Exact dimer ground states of a spin-½ chain with two dimers per cell

Each cell n ∈ ℤ has spins aₙ, bₙ, cₙ and dₙ of length ½ (ħ = 1), in that order. With Tₙ = aₙ + bₙ and Uₙ = cₙ + dₙ,

H = D + λV, D = Σₙ [0.5 Tₙ² + 0.5 Uₙ²], V = Σₙ [cₙ·Tₙ₊₁ + dₙ·Tₙ₊₁ + 2 cₙ·Tₙ + aₙ·Uₙ].

Singlets on these dimers have energy 0. Bracket the range −λ₋ ≤ λ ≤ λ₊ in which no state is lower.

Bounds are rounded outwards (lower ones down, upper ones up). Percentages come from the printed bounds.

If C is a spin, or a sum of spins, outside a dimer of total spin T, and has length at most ℓ, then −r T²/2 ≤ C·T ≤ ℓ T²/2, with r = 1 for ℓ = ½ and ℓ + 1 otherwise, the triplet being the worst case. H ≥ 0 as long as each dimer's term in D pays for its terms in λV.

For λ > 0, the terms of V, grouped by dimer, obey (cₙ₋₁ + dₙ₋₁ + cₙ)·Tₙ + cₙ·Tₙ ≥ −(5/2 + 1) Tₙ²/2 and aₙ·Uₙ ≥ −Uₙ²/2, so λ₊ ≥ 2/7. H is also the sum of the translates of

0.5 T₂² + 0.29 U₁² + 0.21 U₂² + λ[c₁·T₂ + d₁·T₂ + 2 c₂·T₂ + a₂·U₂],

which on c₁…d₂ first turns negative at |λ| = 0.4730 for total spin 0, 0.4707 for 1 and 0.8512 for 2 (and no sooner for any other), so λ₊ ≥ 0.47.

Any state with ⟨λV⟩ < 0 wins once |λ| > ⟨D⟩/|⟨V⟩|. Trial states that gained little or nothing are left out. As a product state that repeats every cell, couple a₁ with c₁ to a singlet, so that ⟨a₁·c₁⟩ = −3/4; likewise d₁ with b₂. Per cell this has ⟨D⟩ = 3/2 and ⟨V⟩ = −3, so λ₊ ≤ 1/2. Matrix-product states of bond dimension χ give λ₊ ≤ 1.7671/3.6674 ≤ 0.4819 (χ = 4) and 1.7100/3.5884 ≤ 0.4766 (χ = 8). The shares printed above for c₁…d₂ are rounded, so its optimized bound below is higher. Sharing each term among its copies in a cluster, equally or optimally, gives these lower bounds on λ₊:

best cluster tried of each length | equal shares | optimized | short of 0.4766 by | time
c₁…d₂ | 0.461 | 0.4708 | 1.2% | 0.03 s
b₁…d₂ | 0.461 | 0.4708 | 1.2% | 0.04 s
a₁…d₂ | 0.413 | 0.4713 | 1.1% | 0.07 s
c₁…c₃ | 0.407 | 0.4745 | 0.44% | 0.07 s
c₁…d₃ | 0.452 | 0.4754 | 0.25% | 0.2 s
b₁…d₃ | 0.452 | 0.4754 | 0.25% | 0.6 s
c₁…b₄ | 0.383 | 0.4757 | 0.19% | 3 s

So 0.4757 ≤ λ₊ ≤ 0.4766. The lower bound comes from the row c₁…b₄, and the upper from the state with χ = 8, by separate certificates that are not printed.

For λ < 0, the terms of −V, grouped by dimer, obey −(cₙ₋₁ + dₙ₋₁ + cₙ)·Tₙ − cₙ·Tₙ ≥ −(3/2 + 1/2) Tₙ²/2 and −aₙ·Uₙ ≥ −(1/2) Uₙ²/2, so λ₋ ≥ 1/2. H is also the sum of the translates of

0.5 T₂² + 0.25 U₁² + 0.25 U₂² + λ[c₁·T₂ + d₁·T₂ + 2 c₂·T₂ + a₂·U₂],

which on c₁…d₂ first turns negative at |λ| = 4.2431 for total spin 0, 1.0000 for 1, 0.8287 for 2 and 0.8000 for 3, so λ₋ ≥ 0.8.

As a product state that repeats every cell, point a₁, b₁, c₁, d₁ up. Per cell this has ⟨D⟩ = 2 and ⟨V⟩ = 5/2, so λ₋ ≤ 4/5. So λ₋ = 4/5 exactly.